Choosing moments to bound the energy of an acyclic C₉H₁₁ radical in the Hubbard model

The molecule is C₉H₁₁, with the SMILES [CH2]C=CC(=C)C=CC=C. Its nine carbons, numbered in that order, have one π orbital each, and the eight bonds are 1–2–3–4–5, 6–7–8–9 and 4–6. The Hamiltonian is H = −t Σ hᵢⱼ + U Σ nᵢ↑nᵢ↓, where hᵢⱼ = Σσ (c†ᵢσ cⱼσ + h.c.) hops along a bond. Here t = 1 and U = 2, so energies are in units of t.

E₀ is the lowest energy of this finite lattice model with nine π electrons. Which of 11 families of constraints raise a lower bound on it most cheaply?

Bounds are rounded outwards (lower ones down, upper ones up), and in the table of candidates, shares between 1.5% and 2% are rounded down. Unless stated otherwise, gaps and percentages come from the printed numbers.

The Hückel levels are ±2.015, ±1.548, ±1.143, ±0.486 and 0, so nine free electrons leave an open shell, with one in the orbital at 0, at a total of −10.38. With the interaction, the best determinant found gives E₀ ≤ −6.24143, and a Lanczos vector of spin 1/2 over 15,876 determinants gives E₀ ≤ −6.82904. Their difference, 0.58761, serves as the correlation energy.

A ground state chosen with total Sᶻ = ½ makes the matrix ⟨A†B⟩ positive semidefinite for A, B in any list of operators, and has ⟨A†(Σnᵢ − 9)⟩ = ⟨A†(Sᶻ − ½)⟩ = 0, so the least ⟨H⟩ under these conditions is a lower bound. The first list has 1, cᵢσ, nᵢ, nᵢ↑nᵢ↓, cᵢ↑cᵢ↓, the spins Sᵢ and their adjoints. Averaging over particle–hole conjugation leaves 306 unknown moments, and the bound is −10.38399, which up to rounding is no better than dropping the interaction. No state has the optimal moments found. They make atom 8 empty, single and double with probabilities p₀ = 0.000, p₁ = 1.000 and p₂ = 0.000, for which Cauchy–Schwarz limits √(⟨h₇₈⟩² + ⟨h₈₉⟩²) to √(8p₁)(√p₀ + √p₂) = 0.00, yet they have √(0.950² + 1.754²) = 1.99.

At atom 4 the equations of motion are
  [c₄↑, H] = −c₃↑ − c₅↑ − c₆↑ + 2n₄↓c₄↑,
  [n₄↓c₄↑, H] = 2n₄↓c₄↑ − (n₄↓c₃↑ − S⁻₄c₃↓ + c†₃↓c₄↑c₄↓) − (n₄↓c₅↑ − S⁻₄c₅↓ + c†₅↓c₄↑c₄↓) − (n₄↓c₆↑ − S⁻₄c₆↓ + c†₆↓c₄↑c₄↓).
They suggest some of these 11 candidates, each taken together with adjoints, spin-rotated images and i ↔ j:
- Hubbard operators: nᵢ↓cᵢ↑ on the 9 atoms
- hops: Σσ c†ᵢσ cⱼσ on the 8 bonds
- spin-flip hops: c†ᵢ↑cⱼ↓ on the 8 bonds
- spin-dressed electrons: Sᶻᵢcⱼ↑ + S⁻ᵢcⱼ↓ on the 8 bonds
- charge-dressed electrons: nᵢcⱼ↑ on the 8 bonds
- pair-dressed holes: c†ⱼ↓cᵢ↑cᵢ↓ on the 8 bonds
- electron triples: cᵢ↑cᵢ↓cⱼ↑ on the 8 bonds
- spin twists: Sᵢ×Sⱼ on the 8 bonds
- distant charge dressings: nᵢcₖ↑ on the 8 pairs i, k two bonds apart
- distant hops: c†ᵢσ cₖσ′ on the 8 pairs i, k two bonds apart
- three-site density matrices: ρ ⪰ 0 on the 8 connected triples

Each round tries every candidate left. The table gives the share of the remaining gap that it closes, and in brackets the moments that it adds. Of those that close at least 2% and a third of the round's largest share, the best per added moment is kept. A row ends when its family is kept. We stop after six rounds. Figures for sets whose bounds aren't printed use unrounded values.

candidate | round 1 | round 2 | round 3 | round 4 | round 5 | round 6
Hubbard operators | 89% (108)
hops | 51% (184) | 0% (168) | 0.2% (152) | 14% (120)
spin-flip hops | 9% (232) | 0% (216) | 7% (200) | <0.1% (160) | 1% (160) | 0.3% (160)
spin-dressed electrons | 0% (256) | 61% (344)
charge-dressed electrons | 62% (240) | 21% (328) | 15% (496) | 20% (400) | 11% (400) | 27% (560)
pair-dressed holes | 54% (224) | 13% (320) | 9% (504) | 26% (400) | 19% (400)
electron triples | 0% (152) | 0% (136) | 0% (128) | 1% (80) | 0.2% (80) | 0.1% (80)
spin twists | 0% (120) | 0% (120) | 6% (112) | 0% (80) | 0% (80) | 0% (80)
distant charge dressings | 6% (239) | 12% (321) | 5% (539) | 7% (467) | 8% (467) | 17% (614)
distant hops | 4% (381) | 0% (365) | 7% (335) | 0% (319) | 1.5% (408) | 1% (394)
three-site density matrices | 81% (736) | 36% (688) | 32% (584)

round | added | moments | largest block | seconds for the kept set | E₀ ≥ | gap/correlation energy
1 | Hubbard operators | 414 | 18 | 0.05 | −7.20289 | 64%
2 | spin-dressed electrons | 758 | 34 | 0.3 | −6.97664 | 25%
3 | three-site density matrices | 1342 | 34 | 1.5 | −6.92994 | 17%
4 | hops | 1462 | 34 | 1.7 | −6.91535 | 15%
5 | pair-dressed holes | 1862 | 50 | 2.6 | −6.89926 | 12%
6 | charge-dressed electrons | 2422 | 66 | 5.0 | −6.87998 | 8.7%

The spin-dressed electrons work together with the Hubbard operators: they raise the bound by under 0.001 in round 1, but by 0.22625 in round 2. Once the Hubbard operators are in, the gain from three-site density matrices falls from 2.862 to 0.134. Leaving one family out of the final set multiplies its gap by 2.2 (Hubbard operators), 2.6 (spin-dressed electrons), 1.47 (three-site density matrices), 1.00 (hops), 1.51 (pair-dressed holes) and 1.38 (charge-dressed electrons).

Here are some uncertified moments of the optima found, beside the trial state's. Spin correlations are left out where the energy needn't fix them yet.

moment | round 1 | round 2 | round 6 | trial state
⟨n₁↑n₁↓⟩ | 0.100 | 0.116 | 0.122 | 0.125
⟨n₂↑n₂↓⟩ | 0.164 | 0.167 | 0.169 | 0.171
⟨n₃↑n₃↓⟩ | 0.119 | 0.142 | 0.147 | 0.151
⟨n₄↑n₄↓⟩ | 0.175 | 0.181 | 0.184 | 0.187
⟨n₅↑n₅↓⟩ | 0.084 | 0.104 | 0.111 | 0.121
⟨h₁₂⟩ | 1.419 | 1.412 | 1.415 | 1.434
⟨h₂₃⟩ | 1.145 | 1.130 | 1.109 | 1.099
⟨h₃₄⟩ | 0.986 | 1.006 | 1.015 | 0.995
⟨h₄₅⟩ | 1.244 | 1.248 | 1.264 | 1.308
⟨h₄₆⟩ | 0.931 | 0.890 | 0.855 | 0.809
⟨S₁·S₂⟩ | – | −0.359 | −0.353 | −0.357
⟨S₂·S₃⟩ | – | −0.239 | −0.219 | −0.209
⟨S₃·S₄⟩ | – | −0.190 | −0.185 | −0.167
⟨S₄·S₅⟩ | – | −0.289 | −0.288 | −0.296

The mean occupations per one-electron orbital, each rounded on its own, are:

level | round 1 | round 2 | round 6 | trial state
−2.015 | 1.974 | 1.956 | 1.957 | 1.953
−1.548 | 1.949 | 1.940 | 1.938 | 1.936
−1.143 | 1.909 | 1.915 | 1.906 | 1.909
−0.486 | 1.637 | 1.766 | 1.793 | 1.834
0.000 | 1.000 | 1.000 | 1.000 | 1.000
0.486 | 0.364 | 0.234 | 0.207 | 0.166
1.143 | 0.091 | 0.085 | 0.094 | 0.091
1.548 | 0.051 | 0.060 | 0.062 | 0.064
2.015 | 0.026 | 0.044 | 0.043 | 0.047

With the multipliers checked in interval arithmetic, the families kept give −6.87998 ≤ E₀ ≤ −6.82904. For other values of U, here is the bracket with the first list and Hubbard operators, and the share of it that one more family closes.

U | 1 | 4 | 8 | 16
E₀ ≤ | −8.413 | −4.670 | −2.674 | −1.394
E₀ ≥ | −8.553 | −5.337 | −3.348 | −1.836
hops | 0% | 0% | 0% | 0%
spin-flip hops | 0% | 0% | 0% | 0%
spin-dressed electrons | 59% | 60% | 60% | 62%
charge-dressed electrons | 28% | 19% | 16% | 12%
pair-dressed holes | 20% | 9% | 6% | 3%
electron triples | 0% | 0% | 0% | 0%
spin twists | 0% | 0% | 0% | 0%
distant charge dressings | 19% | 5% | 1% | 0.1%
distant hops | 0% | 0% | 0% | 0%
three-site density matrices | 30% | 42% | 53% | 62%